How low can the energy of K₂PtCl₄ go?

184 nonrelativistic electrons move in the continuum among 7 fixed point nuclei: one of charge 78, two of charge 19 and four of charge 17. All Coulomb terms are included. E is the infimum of the ground-state energy, in hartrees, over all positions of the nuclei at which balls around them don't overlap, of radius 1.4 bohr for Pt, 1.4 bohr for K and 1.4 bohr for Cl. Bound it by hand.

Final and intermediate bounds are rounded outwards (lower ones down, upper ones up) unless marked ≈, with the constant K rounded down. Gaps come from the printed bounds.

1. The united atom. Drop every repulsion, and give a nucleus of charge Z the share Z/184 of the kinetic energy. The Hamiltonian becomes an average of bare atoms of charge 184, whose shells fill as 2, 8, 18, 32, 50, 72, 2:
E ≥ −16928·(2 + 8/4 + 18/9 + 32/16 + 50/25 + 72/36 + 2/49) ≥ −203830.

2. The nearest nucleus. The potential is linear in each nuclear charge, so at worst each is 0 or 78. By Baxter's inequality the whole potential energy is at least −Σ 157/dᵢ, where dᵢ is electron i's distance from the nearest nucleus. The kinetic energy at density ρ is at least K∫ρ^(5/3) (Lieb–Thirring), with K = 2.23 (Frank, Hundertmark, Jex and Nam), and Kρ^(5/3) − Wρ ≥ −cW₊^(5/2) with c = 0.4(0.6/K)^(3/2). Here c ≤ 0.0559. For W = 157/d − 157/0.11, ∫W₊^(5/2) ≤ 7·(5π²/4)·157^(5/2)·√0.11 ≤ 8847000, so
E ≥ −0.0559·8847000 − 184·157/0.11 ≥ −757170.

3. Neutral balls. By Lieb and Oxford, Σ 1/rᵢⱼ averages at least the Hartree energy D less 1.68∫ρ^(4/3). Since 1.68ρ^(4/3) ≤ 0.09ρ^(5/3) + 0.84²ρ/0.09, that costs 0.84²·184/0.09 ≤ 1443 and leaves K = 2.14, with c ≤ 0.0594. Replace D by its tangent at a set of spherical clouds, each of which screens one nucleus to W = Z(1 − r/R)²/r within a radius R that fits in its ball. By Newton's theorem the clouds' mutual energy cancels the nuclear repulsion. Each cloud's own energy is 2Z²/(3R), and ∫W^(5/2) = (2048π/693)Z^(5/2)√R.
Pt, with R = 0.42: 2·78²/(3·0.42) + 0.0594·(2048π/693)·78^(5/2)·√0.42 ≤ 28870
K, with R = 0.68: 2·19²/(3·0.68) + 0.0594·(2048π/693)·19^(5/2)·√0.68 ≤ 1070
Cl, with R = 0.7: 2·17²/(3·0.7) + 0.0594·(2048π/693)·17^(5/2)·√0.7 ≤ 825.1
So E ≥ −28870 − 2·1070 − 4·825.1 − 1443 ≥ −35760.

4. Separate atoms as the trial state. For this bound, take the fillings 1s² 2p⁶ 2s² 3d¹⁰ 3s² 3p⁶ 4f¹⁴ 4s² 4p⁶ 4d¹⁰ 5g¹⁸, 1s² 2p⁶ 2s² 3d⁹ and 1s² 2p⁶ 2s² 3d⁷, which needn't be the atom's own. Average over determinants and drop exchange. By Newton's theorem each pair repels by at most ⟨1/r⟩ of its later member, so each subshell sees a point charge Z* and can be hydrogenic. Within a nodeless one there is a further factor 1 − C(4n, 2n)/16ⁿ, at most 5/8 for 1s, 0.73 for 2p, 0.78 for 3d, 0.81 for 4f and 0.83 for 5g. Some combination of hydrogenic 3d and 4d is orthogonal to the 3d already chosen, and serves as 4d with energy at most −Z*²/32; likewise for 2s, 3s, 3p, 4s and 4p.
Pt 1s²: Z* = 78 − 5/16 = 77.6875, energy −2·77.6875²/2 ≤ −6035
Pt 2p⁶: Z* = 78 − 2 − 2.5·0.73 = 74.175, energy −6·74.175²/8 ≤ −4126
Pt 2s²: Z* = 78 − 8 − 0.5 = 69.5, energy −2·69.5²/8 ≤ −1207
Pt 3d¹⁰: Z* = 78 − 10 − 4.5·0.78 = 64.49, energy −10·64.49²/18 ≤ −2310
Pt 3s²: Z* = 78 − 20 − 0.5 = 57.5, energy −2·57.5²/18 ≤ −367
Pt 3p⁶: Z* = 78 − 22 − 2.5 = 53.5, energy −6·53.5²/18 ≤ −954
Pt 4f¹⁴: Z* = 78 − 28 − 6.5·0.81 = 44.735, energy −14·44.735²/32 ≤ −875
Pt 4s²: Z* = 78 − 42 − 0.5 = 35.5, energy −2·35.5²/32 ≤ −78
Pt 4p⁶: Z* = 78 − 44 − 2.5 = 31.5, energy −6·31.5²/32 ≤ −186
Pt 4d¹⁰: Z* = 78 − 50 − 4.5 = 23.5, energy −10·23.5²/32 ≤ −172
Pt 5g¹⁸: Z* = 78 − 60 − 8.5·0.83 = 10.945, energy −18·10.945²/50 ≤ −43
K 1s²: Z* = 19 − 5/16 = 18.6875, energy −2·18.6875²/2 ≤ −349.2
K 2p⁶: Z* = 19 − 2 − 2.5·0.73 = 15.175, energy −6·15.175²/8 ≤ −172.7
K 2s²: Z* = 19 − 8 − 0.5 = 10.5, energy −2·10.5²/8 ≤ −27.5
K 3d⁹: Z* = 19 − 10 − 4·0.78 = 5.88, energy −9·5.88²/18 ≤ −17.2
Cl 1s²: Z* = 17 − 5/16 = 16.6875, energy −2·16.6875²/2 ≤ −278.4
Cl 2p⁶: Z* = 17 − 2 − 2.5·0.73 = 13.175, energy −6·13.175²/8 ≤ −130.1
Cl 2s²: Z* = 17 − 8 − 0.5 = 8.5, energy −2·8.5²/8 ≤ −18.0
Cl 3d⁷: Z* = 17 − 10 − 3·0.78 = 4.66, energy −7·4.66²/18 ≤ −8.4
Adding the atoms, E ≤ −16353 − 2·566.6 − 4·434.9 ≤ −19220.

Result: −35760 ≤ E ≤ −19220. Relative to the trial state's total binding, 19220, the gaps are 961% (united atom), 3839% (Baxter and Lieb–Thirring) and 86.1% (neutral balls). Step 1 isn't extensive: for 3 copies of K₂PtCl₄ the united atom gives −152352·(2 + 8/4 + 18/9 + 32/16 + 50/25 + 72/36 + 98/49 + 128/64 + 144/81) ≈ −2708000, below step 2's −2271510.